Staging in an intercalation compound, with V₄, V₅, V₆, V₇, V₈, W and μ

Each gallery of an infinite layered host is empty or full, n = 0 or 1, and full galleries must be at least 4 apart. The energy is the sum over i of w = V₄nᵢ₋₄nᵢ + V₅nᵢ₋₅nᵢ + V₆nᵢ₋₆nᵢ + V₇nᵢ₋₇nᵢ + V₈nᵢ₋₈nᵢ + Wnᵢ₋₈nᵢ₋₄nᵢ − μnᵢ. Bound the least energy per gallery, E₀, over all sequences, for (V₄, V₅, V₆, V₇, V₈, W, μ) = (4, 4, −2, −3, 1, 1, 4), (6, 5, 1, −1, −3, 4, 13) and (1, 1, 1, −2, 1, −1, 5).

A sequence is a walk v → v′ on 19 states, the last eight symbols, and w(x) is the cost of appending x, with × if that is forbidden. For any function u, u(v′) − u(v) telescopes, so E₀ ≥ min [w + u(v′) − u(v)] over all steps. Any cycle's mean cost is an upper bound, and the best u reaches the minimum mean cycle.

For (4, 4, −2, −3, 1, 1, 4), no step is cheaper than appending 1 to 01000000, so E₀ ≥ −3 − 4 = −7. Let fₖ(v) = min [w + fₖ₋₁(v′)], with f₀ = 0, be the least cost of k steps from v.

v | w(0) | w(1) | f₁ | f₂ | f₃ | f₄ | f₅
00000000 | 0 | −4 | −4 | −4 | −4 | −4 | −4
00000001 | 0 | × | 0 | 0 | 0 | 0 | 0
00000010 | 0 | × | 0 | 0 | 0 | 0 | −6
00000100 | 0 | × | 0 | 0 | 0 | −6 | −7
00001000 | 0 | 0 | 0 | 0 | −6 | −7 | −7
00010000 | 0 | 0 | 0 | −6 | −7 | −7 | −7
00010001 | 0 | × | 0 | 0 | 0 | 0 | 0
00100000 | 0 | −6 | −6 | −7 | −7 | −7 | −7
00100001 | 0 | × | 0 | 0 | 0 | 0 | 0
00100010 | 0 | × | 0 | 0 | 0 | 0 | −6
01000000 | 0 | −7 | −7 | −7 | −7 | −7 | −7
01000001 | 0 | × | 0 | 0 | 0 | 0 | 0
01000010 | 0 | × | 0 | 0 | 0 | 0 | −6
01000100 | 0 | × | 0 | 0 | 0 | −6 | −7
10000000 | 0 | −3 | −3 | −4 | −4 | −4 | −4
10000001 | 0 | × | 0 | 0 | 0 | 0 | 0
10000010 | 0 | × | 0 | 0 | 0 | 0 | −6
10000100 | 0 | × | 0 | 0 | 0 | −6 | −7
10001000 | 0 | 2 | 0 | 0 | −6 | −7 | −7

Cutting the walk into free pieces of k steps gives E₀ ≥ min fₖ/k = −7, −7/2, −7/3, −7/4, −7/5. Karp's algorithm finds the cycle (000001), which gives E₀ ≤ −1, leaving gaps of 400%, 167%, 89%, 50%, 27%. Gaps are relative to the full range of the energy per gallery, from the minimum to the maximum mean cycle, 3/2. Take u = min [fₖ + k] over k = 0 to 5. Then no excess Δ = w + u(v′) − u(v) + 1 is negative:

v | u | Δ(0) | Δ(1)
00000000 | −3 | 1 | 0
00000001 | 0 | 0 | ×
00000010 | −1 | 0 | ×
00000100 | −2 | 0 | ×
00001000 | −3 | 0 | 4
00010000 | −4 | 0 | 5
00010001 | 0 | 0 | ×
00100000 | −5 | 0 | 0
00100001 | 0 | 0 | ×
00100010 | −1 | 0 | ×
01000000 | −6 | 5 | 0
01000001 | 0 | 0 | ×
01000010 | −1 | 0 | ×
01000100 | −2 | 0 | ×
10000000 | −2 | 0 | 0
10000001 | 0 | 0 | ×
10000010 | −1 | 0 | ×
10000100 | −2 | 0 | ×
10001000 | −3 | 0 | 6

Δ vanishes along 01000001 → 10000010 → 00000100 → 00001000 → 00010000 → 00100000 → 01000001, which repeats (000001), which is stage 6, so E₀ = (V₆ − μ)/6 = −1. Other cycles, such as (0000001), have no excess either. In all, 10 steps on 9 states lie on such cycles. The largest eigenvalue of their adjacency matrix is the root 1.1128 of x⁷ − x − 1, whose logarithm, 0.107, is the residual entropy per gallery. Now vary μ alone. As E₀ is concave, certificates at the crossings and limits (not shown) prove the whole table.

a ground state | E₀ | range
(0) | 0 | μ ≤ −3
(0000001) | (−3 − μ)/7 | −3 ≤ μ ≤ 4
(000001) | (−2 − μ)/6 | 4 ≤ μ ≤ 16
(0000010001) | (1 − μ)/5 | 16 ≤ μ ≤ 26
(0001) | (6 − μ)/4 | μ ≥ 26

For (6, 5, 1, −1, −3, 4, 13), no step is cheaper than appending 1 to 10000000, so E₀ ≥ −3 − 13 = −16.

v | w(0) | w(1) | f₁ | f₂ | f₃ | f₄ | f₅
00000000 | 0 | −13 | −13 | −13 | −13 | −13 | −20
00000001 | 0 | × | 0 | 0 | 0 | −7 | −8
00000010 | 0 | × | 0 | 0 | −7 | −8 | −12
00000100 | 0 | × | 0 | −7 | −8 | −12 | −14
00001000 | 0 | −7 | −7 | −8 | −12 | −14 | −16
00010000 | 0 | −8 | −8 | −12 | −14 | −16 | −16
00010001 | 0 | × | 0 | 0 | 0 | −6 | −8
00100000 | 0 | −12 | −12 | −14 | −16 | −16 | −19
00100001 | 0 | × | 0 | 0 | 0 | −7 | −8
00100010 | 0 | × | 0 | 0 | −6 | −8 | −12
01000000 | 0 | −14 | −14 | −16 | −16 | −16 | −21
01000001 | 0 | × | 0 | 0 | 0 | −7 | −8
01000010 | 0 | × | 0 | 0 | −7 | −8 | −12
01000100 | 0 | × | 0 | −6 | −8 | −12 | −14
10000000 | 0 | −16 | −16 | −16 | −16 | −16 | −23
10000001 | 0 | × | 0 | 0 | 0 | −7 | −8
10000010 | 0 | × | 0 | 0 | −7 | −8 | −12
10000100 | 0 | × | 0 | −7 | −8 | −12 | −14
10001000 | 0 | −6 | −6 | −8 | −12 | −14 | −16

So E₀ ≥ min fₖ/k = −16, −8, −16/3, −4, −23/5. Karp's algorithm finds the cycle (000001), which gives E₀ ≤ −2, leaving gaps of 700%, 300%, 167%, 100%, 130%. Gaps are relative to the full range, 2. Take u = min [fₖ + 2k] over k = 0 to 5. Then no excess Δ = w + u(v′) − u(v) + 2 is negative:

v | u | Δ(0) | Δ(1)
00000000 | −11 | 2 | 0
00000001 | 0 | 0 | ×
00000010 | −2 | 0 | ×
00000100 | −4 | 0 | ×
00001000 | −6 | 0 | 1
00010000 | −8 | 0 | 2
00010001 | 0 | 0 | ×
00100000 | −10 | 0 | 0
00100001 | 0 | 0 | ×
00100010 | −2 | 0 | ×
01000000 | −12 | 0 | 0
01000001 | 0 | 0 | ×
01000010 | −2 | 0 | ×
01000100 | −4 | 0 | ×
10000000 | −14 | 5 | 0
10000001 | 0 | 0 | ×
10000010 | −2 | 0 | ×
10000100 | −4 | 0 | ×
10001000 | −6 | 0 | 2

Δ vanishes along 01000001 → 10000010 → 00000100 → 00001000 → 00010000 → 00100000 → 01000001, which repeats (000001), which is stage 6, so E₀ = (V₆ − μ)/6 = −2. Other cycles, such as (0000001) and (00000001), have no excess either. In all, 13 steps on 11 states lie on such cycles. The largest eigenvalue of their adjacency matrix is the root 1.1713 of x⁷ − x⁶ + x⁵ − x⁴ + x³ − x² − 1, whose logarithm, 0.158, is the residual entropy per gallery. Now vary μ alone.

a ground state | E₀ | range
(0) | 0 | μ ≤ −3
(00000001) | (−3 − μ)/8 | −3 ≤ μ ≤ 13
(000001) | (1 − μ)/6 | 13 ≤ μ ≤ 16
(0000010001) | (7 − 2μ)/10 | 16 ≤ μ ≤ 21
(0001) | (7 − μ)/4 | μ ≥ 21

For (1, 1, 1, −2, 1, −1, 5), no step is cheaper than appending 1 to 01000000, so E₀ ≥ −2 − 5 = −7.

v | w(0) | w(1) | f₁ | f₂ | f₃ | f₄
00000000 | 0 | −5 | −5 | −5 | −5 | −5
00000001 | 0 | × | 0 | 0 | 0 | −4
00000010 | 0 | × | 0 | 0 | −4 | −4
00000100 | 0 | × | 0 | −4 | −4 | −4
00001000 | 0 | −4 | −4 | −4 | −4 | −7
00010000 | 0 | −4 | −4 | −4 | −7 | −7
00010001 | 0 | × | 0 | 0 | 0 | −4
00100000 | 0 | −4 | −4 | −7 | −7 | −7
00100001 | 0 | × | 0 | 0 | 0 | −4
00100010 | 0 | × | 0 | 0 | −4 | −4
01000000 | 0 | −7 | −7 | −7 | −7 | −7
01000001 | 0 | × | 0 | 0 | 0 | −4
01000010 | 0 | × | 0 | 0 | −4 | −4
01000100 | 0 | × | 0 | −4 | −4 | −4
10000000 | 0 | −4 | −4 | −5 | −5 | −5
10000001 | 0 | × | 0 | 0 | 0 | −4
10000010 | 0 | × | 0 | 0 | −4 | −4
10000100 | 0 | × | 0 | −4 | −4 | −4
10001000 | 0 | −4 | −4 | −4 | −4 | −7

So E₀ ≥ min fₖ/k = −7, −7/2, −7/3, −7/4. Karp's algorithm finds the cycle (0001), which gives E₀ ≤ −1, leaving gaps of 600%, 250%, 133%, 75%. Gaps are relative to the full range, 1. Take u = min [fₖ + k] over k = 0 to 4. Then no excess Δ = w + u(v′) − u(v) + 1 is negative:

v | u | Δ(0) | Δ(1)
00000000 | −4 | 1 | 0
00000001 | 0 | 0 | ×
00000010 | −1 | 0 | ×
00000100 | −2 | 0 | ×
00001000 | −3 | 0 | 0
00010000 | −4 | 0 | 1
00010001 | 0 | 0 | ×
00100000 | −5 | 0 | 2
00100001 | 0 | 0 | ×
00100010 | −1 | 0 | ×
01000000 | −6 | 4 | 0
01000001 | 0 | 0 | ×
01000010 | −1 | 0 | ×
01000100 | −2 | 0 | ×
10000000 | −3 | 0 | 0
10000001 | 0 | 0 | ×
10000010 | −1 | 0 | ×
10000100 | −2 | 0 | ×
10001000 | −3 | 0 | 0

Δ vanishes along 00010001 → 00100010 → 01000100 → 10001000 → 00010001, which repeats (0001), which is stage 4, so E₀ = (V₄ + V₈ + W − μ)/4 = −1. Other cycles, such as (0000001) and (00000010001), have no excess either. In all, 13 steps on 11 states lie on such cycles. The largest eigenvalue of their adjacency matrix is the root 1.1382 of x⁷ − x³ − 1, whose logarithm, 0.129, is the residual entropy per gallery. Now vary μ alone.

a ground state | E₀ | range
(0) | 0 | μ ≤ −2
(0000001) | (−2 − μ)/7 | −2 ≤ μ ≤ 5
(0001) | (1 − μ)/4 | μ ≥ 5